Bose–Hubbard model on the diamond chain at filling 2

Each site of the infinite diamond chain (each hub A is linked to the next through two B sites, which share a rung) holds any number of bosons, n = b†b. An A site (1/3 of all) has 4 side bonds, and a B site has 2 side bonds and 1 rung bond.
H = −Σ_side K_ij − Σ_rung K_ij + Σ u_i, with K_ij = b_i†b_j + h.c. and u = 6n(n − 1), to which B sites add 5n.
Bound e, the lowest energy per site at mean density ⟨n⟩ = 2.

Bounds and percentage ranges are rounded outwards (lower ends down, upper ends up). Gaps and other percentages come from the printed numbers.

Anderson's bound writes H as a sum of overlapping cluster Hamiltonians h, each at least its lowest level. A chemical potential handles the density: replacing u by v = u − 21n shifts e by −42. Each h conserves N = Σ n, so small N can be diagonalized (levels at or near the minimum are rounded down, to certified floors). For the tail of large N, h is bounded by a sum of one-site floors, since ±K_ij ≤ n_i + n_j.
A side bond, from A to B, has h = −K₁₂ + ¼v₁ + (1/3)v₂. On |0, 4⟩, |1, 3⟩, |2, 2⟩, |3, 1⟩, |4, 0⟩ it is [8/3, −2, 0, 0, 0; −2, −37/4, −√6, 0, 0; 0, −√6, −85/6, −√6, 0; 0, 0, −√6, −145/12, −2; 0, 0, 0, −2, −3]. For N = 0…6 the lowest levels are 0, −6.293, −11.498, −14.765, −16.4832, −16.478, −14.777. For whole n the floor is 1.5n² − 7.75n ≥ 3n − 19 on A and 2n² − (25/3)n ≥ 3n − 16 on B, so h ≥ 3N − 35, which is at least −14 from N = 7 on.
A rung bond has h = −K₁₂ + (1/3)(v₁ + v₂). On |2, 2⟩, |3, 1⟩, |4, 0⟩ (symmetrized) it is [−40/3, −2√3, 0; −2√3, −28/3, −2; 0, −2, 8/3]. For N = 0…5 the lowest levels are 0, −6.333, −11.495, −14.292, −15.3899, −14.361. For whole n the floor is 2n² − (25/3)n ≥ 2n − 13 on each end, so h ≥ 2N − 26, which is at least −14 from N = 6 on.
So e ≥ 42 + 4/3 × (−16.4832) + 1/3 × (−15.3899) ≥ 14.892.

For the star of bonds around an A site, let h be 0.78u − 14.9n at the centre, plus the mean of 0.82u − 15n − 2.68K over its 4 side neighbours. For N = 0…14 the lowest levels are 0, −15.046, −21.439, −25.221, −28.53, −31.436, −33.874, −35.514, −36.553, −37.082, −37.0868, −36.466, −35.229, −33.437, −31.099. For whole n the floor is 4.68n² − 22.26n ≥ 1.8n − 30.06 on the centre and 1.23n² − 4.625n ≥ 1.8n − 8.205 on each of 4 tips, so h ≥ 1.8N − 62.88, which is at least −35.88 from N = 15 on.
For the star of bonds around a B site, let h be 0.46u − 9n at the centre, plus the mean of 0.11u − 2.1n − 0.66K over its 2 side neighbours, plus 0.13u − 2.6n − 0.5K for its rung neighbour. For N = 0…13 the lowest levels are 0, −6.79, −9.252, −11.043, −12.38, −13.48, −14.283, −14.83, −15.126, −15.1417, −14.898, −14.383, −13.609, −12.578. For whole n the floor is 2.76n² − 10.62n ≥ 1.05n − 12.3 on the centre, 0.33n² − 1.71n ≥ 1.05n − 5.76 on each of 2 tips and 0.78n² − 3.23n ≥ 1.05n − 5.82 on one tip, so h ≥ 1.05N − 29.64, which is at least −14.94 from N = 14 on.
The stars add up to H with u replaced by u − 19.1n, so e ≥ 38.2 + 1/3 × (−37.0868) + 2/3 × (−15.1417) ≥ 15.743.

Trial states bound e from above. The best Gutzwiller product of one-site states that was found has probabilities P(0), P(1), … ≈ 0.002, 0.095, 0.554, 0.316, 0.032, 0.001, <0.001, … with |⟨b⟩| = 1.28 on A, and 0.007, 0.259, 0.610, 0.119, 0.005, <0.001, … with |⟨b⟩| = 1.12 on B. From its unrounded amplitudes, on-site energy 21.0039 and hopping −4.6536 give e ≤ 16.351. Products of clusters of 2 sites, holding 1/4 of the side bonds and 1/2 of the rung bonds, give 16.290. Matrix-product states of bond dimension 2, 4, 8 and 12 give 16.083, 16.013, 15.997 and 15.995.

In the table, a cluster's bonds first have equal weights within a class, each with its share of its ends. Then each u, n and bond gets its own weight. The chemical potential is optimized for every entry. Sectors up to the listed N (lower for a row's smaller clusters) are certified one by one, on symmetric states, which hold the lowest level by Perron–Frobenius. A double star is a bond and every bond that touches it. A star's rim is the bonds among its tips. 'With all neighbours' adds every adjacent site, and all bonds among them. Gaps from the reweighted bounds to 15.995 are relative to T = 4.83, the size of the hopping energy in the matrix-product state.
clusters | sites | N ≤ | states in the largest sector | e ≥ (equal) | e ≥ (reweighted) | gap | seconds
bonds | 2, 2 | 24 | 25 | 14.892 | 14.968 | 21% | 0.2
triangles | 3 | 11 | 42 | 15.360 | 15.360 | 13% | 0.06
two triangles on one bond | 4 | 14 | 204 | 15.708 | 15.708 | 5.9% | 0.2
stars | 5, 4 | 18 | 515 | 15.701 | 15.753 | 5.0% | 1
stars with their rims | 5, 4 | 18 | 1115 | 15.702 | 15.780 | 4.5% | 1
double stars | 6, 4 | 21 | 36322 | 15.758 | 15.834 | 3.3% | 21
triangles with all neighbours | 6 | 21 | 20020 | 15.789 | 15.839 | 3.2% | 9
bonds with all neighbours | 6, 4 | 21 | 20020 | 15.754 | 15.839 | 3.2% | 10

Once averaged over the lattice's symmetries, a state has the same ⟨n⟩, ⟨u⟩ and ⟨K⟩ throughout each class, and reweighting exploits that. The optimum of the equally weighted triangles with all neighbours has these uncertified averages:
part | averages | its best share of the class's u or K
α: 1 A site of degree 4 | ⟨n⟩ = 2.28, ⟨u⟩ = 20.10 | 0.89
β: 2 B sites of degree 3 | ⟨n⟩ = 1.86, ⟨u⟩ = 21.14 | 0.81
γ: 2 B sites of degree 2 | ⟨n⟩ = 1.87, ⟨u⟩ = 21.12 | 0.19
δ: 1 A site of degree 2 | ⟨n⟩ = 2.27, ⟨u⟩ = 19.62 | 0.11
2 side bonds α–β | ⟨K⟩ = 2.94 | 0.50
2 side bonds α–γ | ⟨K⟩ = 3.04 | 0.32
1 rung bond β–β | ⟨K⟩ = 2.69 | 0.95
2 side bonds β–δ | ⟨K⟩ = 3.11 | 0.18
1 rung bond γ–γ | ⟨K⟩ = 2.76 | 0.05
After reweighting, ⟨u⟩ = 20.06 on A sites, ⟨u⟩ = 21.12 on B sites, ⟨K⟩ = 3.02 on side bonds and ⟨K⟩ = 2.72 on rung bonds. Leaving the weights of n, of u or of the bonds unoptimized gives 15.800, 15.795 or 15.794. With all weights free, also making equivalent sites agree on every P(n) up to n = 5 adds nothing visible. At the reweighted optimum (15.839) the 6-site cluster has N = 12. Thus 15.839 ≤ e ≤ 15.995, and the Gutzwiller bound is too high by 7.3% to 11% of T.

With the hopping scaled by s, using reweighted stars with their rims:
s | e ≥ | Gutzwiller e ≤ | its largest |⟨b⟩|
1/4 | 18.511 | 18.667 | 0
1/2 | 17.927 | 18.326 | 1.02
3/4 | 16.958 | 17.446 | 1.20
5/4 | 14.490 | 15.138 | 1.32
3/2 | 13.130 | 13.848 | 1.36
2 | 10.275 | 11.114 | 1.40
As e is concave in s, the true hopping energy at s = 1 is at least (10.275 − 15.995)/1 = −5.72 and at most (15.995 − 17.927)/0.5 = −3.864.